Delsarte–Yudin bounds for 84 pure states on ℂP³ with the Riesz repulsion 1/r^(3/2)

N = 84 pure states of a system with 4 levels act as classical particles. Unit vectors x and y have the distance r = √(1 − |⟨x,y⟩|²). The energy E sums 1/r^(3/2) over all 3486 pairs, and E₀ is its minimum.

Bounds are rounded outwards (lower ones down, upper ones up). Gaps come from the printed bounds.

With t = |⟨x,y⟩|², a pair has f(t) = 1/(1 − t)^(3/4). The zonal polynomials of ℂP³ are P₁ = (4t − 1)/3, P₂ = (15t² − 10t + 1)/6, P₃ = (56t³ − 63t² + 18t − 1)/10, P₄ = (210t⁴ − 336t³ + 168t² − 28t + 1)/15, … By the addition theorem, each structure factor S_k = 1 + (1/42) Σ_pairs P_k(t) is a sum of squares. For h = Σ c_k P_k,
E = 3528 c₀ − 42 h(1) + Σ_pairs (f − h) + 42 Σ_(k≥1) c_k S_k,
so E₀ ≥ 3528 c₀ − 42 h(1) if h ≤ f and c₁, c₂, … ≥ 0.

Where should h touch f? The uniform moments are ⟨t^j⟩ = 1/4, 1/10, 1/20, 1/35, … If S₁ to S_m vanished, a particle's 83 partners would have Σ t^j = 84⟨t^j⟩ − 1 = 20, 37/5, 16/5, 7/5, … up to j = m. Rule m, the Gauss or Radau quadrature for these sums, puts w partners at each root t of a polynomial. As f's derivatives are nonnegative, its Hermite interpolant there is an h ≤ f. Each has c_k ≥ 0, and proves E₀ ≥ 42 Σ w f. The last column is the rule's own 1 + Σ w P_(m+1)(t), which no real configuration can make negative. All entries are calculated from the unrounded t and w.
m | polynomial | t (w) | f(t) | lower bound | S_(m+1)
1 | 83t − 20 | 0.241 (83) | 1.230 | 4286 | −6.5
2 | t(100t − 37) | 0 (28.95), 0.370 (54.05) | 1.000, 1.414 | 4426.2 | −2.6
3 | 255t² − 140t + 11 | 0.095 (49.26), 0.454 (33.74) | 1.078, 1.574 | 4460.88 | 0.53
At m = 4 the rule needs w = −67 at t = 0. Rule 3 has S₅ = 2.7, S₆ = −0.035, S₇ = 0.83, S₈ = 1.5, S₉ = 0.86.

For an explicit h of degree 3, round the nodes to 0.1, 0.1, 0.45, 0.45 (doubled where h is tangent). Calculated unrounded and shown to 5 decimals, f's divided differences are
order 0: 1.08223, 1.08223, 1.56577, 1.56577
order 1: 0.90186, 1.38155, 2.13514
order 2: 1.37057, 2.15311
order 3: 2.23583
h = 1.08223 + 0.90186(t − 0.1) + 1.37057(t − 0.1)² + 2.23583(t − 0.1)²(t − 0.45)
= 0.99569 + 0.85133t − 0.08273t² + 2.23583t³
= 1.31204 + 1.31579 P₁ + 0.97303 P₂ + 0.39926 P₃.
Here f − h = (t − 0.1)²(t − 0.45)² f⁽⁴⁾(ξ)/24 ≥ 0, h(1) = 4.00012 and E₀ ≥ 4460.8.

Rule 3 violates S₆ ≥ 0. Linear programs go further, with h ≤ f proved in interval arithmetic.
degree | k > 3 held at S_k ≈ 0 | nearest shells t (w) with w ≥ 0.01, uncertified | lower bound | next S_k ≤ −0.002 (k ≤ 16) | seconds
6 | 6 | 0 (0.37), 0.096 (48.98), 0.454 (33.65) | 4460.94 | – | 0.05

The best of 398 numerical descents has, numerically, 84 inequivalent sites, with t from 0.0005 to 0.575. Its verified energy gives 4460.94 ≤ E₀ ≤ 4465.34. Random positions average 4648.0, so the correlation energy (the amount that the upper bound saves) is 182.7. Relative to the correlation energy, the gap is 98% at degree 1, 21% at 2, 2.4% at 3 and 2.4% at 6.

Of the remaining gap of 4.40, Σ (f − h) supplies 67.3% (all shares are uncertified, and from unrounded values). Here the trial's pairs are assigned to the relaxed optimum's nearest shell in t:
r | partners, relaxed | partners, trial | share of gap
0.739 | 33.7 | 32.5 | 49.9%
0.951 | 49.0 | 41.69 | 15.9%
1.000 | 0.37 | 8.81 | 1.5%
The S_k supply 32.7%. Forbidding P_k at degree 6 adds the last column to the relative gap. A 0 means zero within the solvers' tolerance.
k | c_k | relaxed S_k | trial S_k | share of gap | loss
1 | 1.31 | 0 | 3.7×10⁻⁵ | under 0.1% | 438%
2 | 0.962 | 0 | 0.00093 | 0.9% | 86%
3 | 0.374 | 0 | 0.015 | 5.5% | 17%
4 | 0 | 0.54 | 0.96 | 0% | 0
5 | 0 | 2.7 | 1.9 | 0% | 0
6 | 0.0432 | 0 | 0.64 | 26.3% | 0.034%

No slack term can exceed the gap, so a ground state has every r ≥ 0.24 (by interval bounds on the last f − h; the trial's least is 0.652) and S₁ ≤ 4.40/(42c₁) ≤ 0.080.